Handy–Bessis bounds for the potential −0.25r + 0.5r² (two dimensions, ℓ = 0)

A particle in two dimensions has H = ½p² + V(r), with V = −0.25r + 0.5r² and ħ = m = 1. Its angular momentum is ℓ = 0. Bound the lowest level of this sector, E₀.

Bounds, including derived ones, are rounded outwards (lower ones down, upper ones up). Widths and widening factors come from the printed numbers.

The reduced radial function u obeys −0.5u″ + Uu = Eu, with U = −0.125r⁻² − 0.25r + 0.5r², and vanishes at the origin like √r. The lowest state has no node, so μₜ = ∫rᵗ Gu dr, with G = √r, are the moments of a positive measure. For a test function Gh, (H − E)Gh = GR with
  R = −0.5h″ − 0.5r⁻¹h′ + (0.5r² − 0.25r − E)h.
At E = E₀, ∫GRu dr = 0. Taking h = rᵗ gives
  0.5μₜ₊₂ − 0.25μₜ₊₁ − Eμₜ − 0.5t²μₜ₋₂ = 0
With μ₀ = 1, in terms of E, μ₁ and μ₋₁,
  μ₂ = 2E + 0.5μ₁
  μ₃ = E + 0.25μ₁ + 2Eμ₁ + μ₋₁
  μ₄ = 4 + 0.5E + 4E² + 0.125μ₁ + 2Eμ₁ + 0.5μ₋₁
  μ₅ = (32 + 4E + 64E² + 145μ₁ + 24Eμ₁ + 64E²μ₁ + 4μ₋₁ + 32Eμ₋₁)/16

Their Hankel matrix must be positive, also when weighted by r⁻¹. For instance,
  μ₂ − μ₁² = 2E + 0.5μ₁ − μ₁² ≥ 0
  μ₁μ₃ − μ₂² = −4E² − Eμ₁ + 2Eμ₁² + μ₁μ₋₁ ≥ 0
Where that fails, some h has R > 0, which the integral above forbids at E₀. At E = 0.3,
  h = r² − 10r + 27
  h′ = 2r − 10
  h″ = 2
  R = 0.5r⁴ − 5.25r³ + 15.7r² − 3.75r − 10.1 + 5r⁻¹
R is positive for r > 0, with minimum 0.42 at r ≈ 0.677. As h > 0 too, the local energy E + R/h exceeds E, and E₀ > 0.3 (Barta).
At E = 0.9,
  h = r⁴ − 8r³ + 20r² − 9r − 16.7
  h′ = 4r³ − 24r² + 40r − 9
  h″ = 12r² − 48r + 40
  R = 0.5r⁶ − 4.25r⁵ + 11.1r⁴ − 2.3r³ − 32.1r² + 48.275r − 24.97 + 4.5r⁻¹
R is positive for r > 0, with minimum 0.052 at r ≈ 1.57. Here h changes sign at r ≈ 2.54. Kept only where h < 0, so that hR < 0, the test function is a trial state of energy below E, so E₀ < 0.9.
The table has the best bounds found as more moments are used, each with an exactly checked h. Diagonalization guides the search for E. The interval's width is relative to the first excitation energy in this sector, E₁ − E₀ ≈ 1.83.

moments up to | matrix size | E₀ | width | seconds
r² | 2 | ≥ −0.04 | — | 0.04
r⁴ | 3 | ≥ 0.45 | — | 0.06
r⁶ | 4 | [0.59, 0.86] | 0.15 | 0.06
r⁸ | 5 | [0.752, 0.86] | 0.059 | 0.08
r¹⁰ | 6 | [0.761, 0.779] | 0.0098 | 0.09
r¹² | 7 | [0.7703, 0.7725] | 0.0012 | 0.1
r¹⁴ | 8 | [0.77157, 0.77210] | 2.9×10⁻⁴ | 0.1
r¹⁶ | 9 | [0.77158, 0.771678] | 5.4×10⁻⁵ | 0.2
r²⁰ | 11 | [0.77164975, 0.7716515] | 9.6×10⁻⁷ | 0.2
r²⁴ | 13 | [0.77165001, 0.77165006] | 2.7×10⁻⁸ | 0.3

With moments up to r⁸: leaving out the matrix weighted by r⁻¹ widens the interval to [0.53, 1.70], by a factor of 11. Any positive factor may multiply both the measure and the test function, which changes the recursion. With moments up to r⁸, and factors scaled to the diagonalized state's size:

factor | E₀ | width
exp(−0.4r) | [0.756, 0.801] | 0.025
exp(−r) | [0.740, 0.778] | 0.021
exp(−3r) | [0.742, 0.7755] | 0.018
exp(−0.2r²) | [0.7693, 0.7751] | 0.0032
exp(−0.5r²) | ≤ 0.7744 | —
exp(−r²) | ≤ 0.790 | —

With the factor exp(−0.2r²),
  R = −0.5h″ + (0.4r − 0.5r⁻¹)h′ + (0.42r² − 0.25r + 0.4 − E)h
  0.42μₜ₊₂ − 0.25μₜ₊₁ + [0.4(t + 1) − E]μₜ − 0.5t²μₜ₋₂ = 0
At E = 0.73,
  h = r⁴ + 10r³ − 60r² − 4r + 250
  h′ = 4r³ + 30r² − 120r − 4
  h″ = 12r² + 60r − 120
  R = 0.42r⁶ + 3.95r⁵ − 26.43r⁴ + 22.02r³ + 69.8r² − 107.78r + 37.5 + 2r⁻¹
R is positive for r > 0, with minimum 0.28 at r ≈ 0.823. Also h > 0, so E₀ > 0.73.
At E = 0.777,
  h = r⁶ + 300r⁵ − 1900r⁴ + 2000r³ + 6620r² − 300r − 33740
  h′ = 6r⁵ + 1500r⁴ − 7600r³ + 6000r² + 13240r − 300
  h″ = 30r⁴ + 6000r³ − 22800r² + 12000r + 13240
  R = 0.42r⁸ + 125.75r⁷ − 870.977r⁶ + 1801.9r⁵ − 61.3r⁴ − 3885r³ + 3904.46r² − 571.9r − 520.02 + 150r⁻¹
R is positive for r > 0, with minimum 5.9 at r ≈ 1.47. Here h changes sign at r ≈ 3.11, so E₀ < 0.777.

moments up to | E₀ with this factor | width | seconds
r² | ≥ 0.36 | — | 0.04
r⁴ | [0.55, 1.06] | 0.28 | 0.07
r⁶ | [0.742, 0.817] | 0.041 | 0.07
r⁸ | [0.7693, 0.7751] | 0.0032 | 0.09
r¹⁰ | [0.7710, 0.77177] | 4.2×10⁻⁴ | 0.09
r¹² | [0.771643, 0.77173] | 4.8×10⁻⁵ | 0.1
r¹⁴ | [0.771644, 0.7716512] | 3.9×10⁻⁶ | 0.1
r¹⁶ | [0.77164987, 0.77165037] | 2.7×10⁻⁷ | 0.2

Together, these bounds put E₀ in [0.77165001, 0.77165006].

Perturbation theory about the Coulomb potential −0.5/r, whose lowest state is √r exp(−r), multiplies that state by 1 + h₁ + h₂ + …, with
  h₁ = (12r − 3r² − 2r³)/12
  h₂ = (2340r² + 15r⁴ + 192r⁵ + 40r⁶)/2880
Its partial sums, of the terms as rounded, compare with the best bounds on E₀ as follows.

order | energy term | sum | (sum − nearer bound)/(E₁ − E₀)
0 and 1 | 1 | 1.000 | 0.12
2 | −1.125 | −0.125 | −0.49
3 | 1007/64 ≈ 15.734 | 15.609 | 8.1
4 | ≈ −442.376 | −426.767 | −230

Let E* be the lowest level for ℓ = 1. With test functions r^(3/2) exp(−0.2r²) h,
  R = −0.5h″ + (0.4r − 1.5r⁻¹)h′ + (0.42r² − 0.25r + 0.8 − E)h
  0.42μₜ₊₂ − 0.25μₜ₊₁ + [0.4(t + 2) − E]μₜ − 0.5t(t + 2)μₜ₋₂ = 0
  μ₂ = (−80 + 100E + 25μ₁)/42
  μ₃ = (−2000 + 2500E − 4415μ₁ + 4200Eμ₁ + 6300μ₋₁)/1764
  μ₄ = (1193200 − 945500E + 420000E² − 278375μ₁ + 210000Eμ₁ + 157500μ₋₁)/74088
At E = 1.6,
  h = r⁴ + 200r³ − 850r² − 300r + 3740
  h′ = 4r³ + 600r² − 1700r − 300
  h″ = 12r² + 1200r − 1700
  R = 0.42r⁶ + 83.75r⁵ − 406.2r⁴ + 166.5r³ + 1633.8r² − 2315r + 408 + 450r⁻¹
R is positive for r > 0, with minimum 9.6 at r ≈ 1.13. Also h > 0, so E* > 1.6.
At E = 1.68,
  h = r⁴ − 10r³ + 31.3r² − 17r − 46.2
  h′ = 4r³ − 30r² + 62.6r − 17
  h″ = 12r² − 60r + 62.6
  R = 0.42r⁶ − 4.45r⁵ + 16.366r⁴ − 18.165r³ − 29.658r² + 94.71r − 84.544 + 25.5r⁻¹
R is positive for r > 0, with minimum 0.0093 at r ≈ 1.98. Here h changes sign at r ≈ 3.66, so E* < 1.68.
Moments up to r¹⁶ put E* in [1.66026570, 1.66026637], and E* − E₀ in [0.88861564, 0.88861636].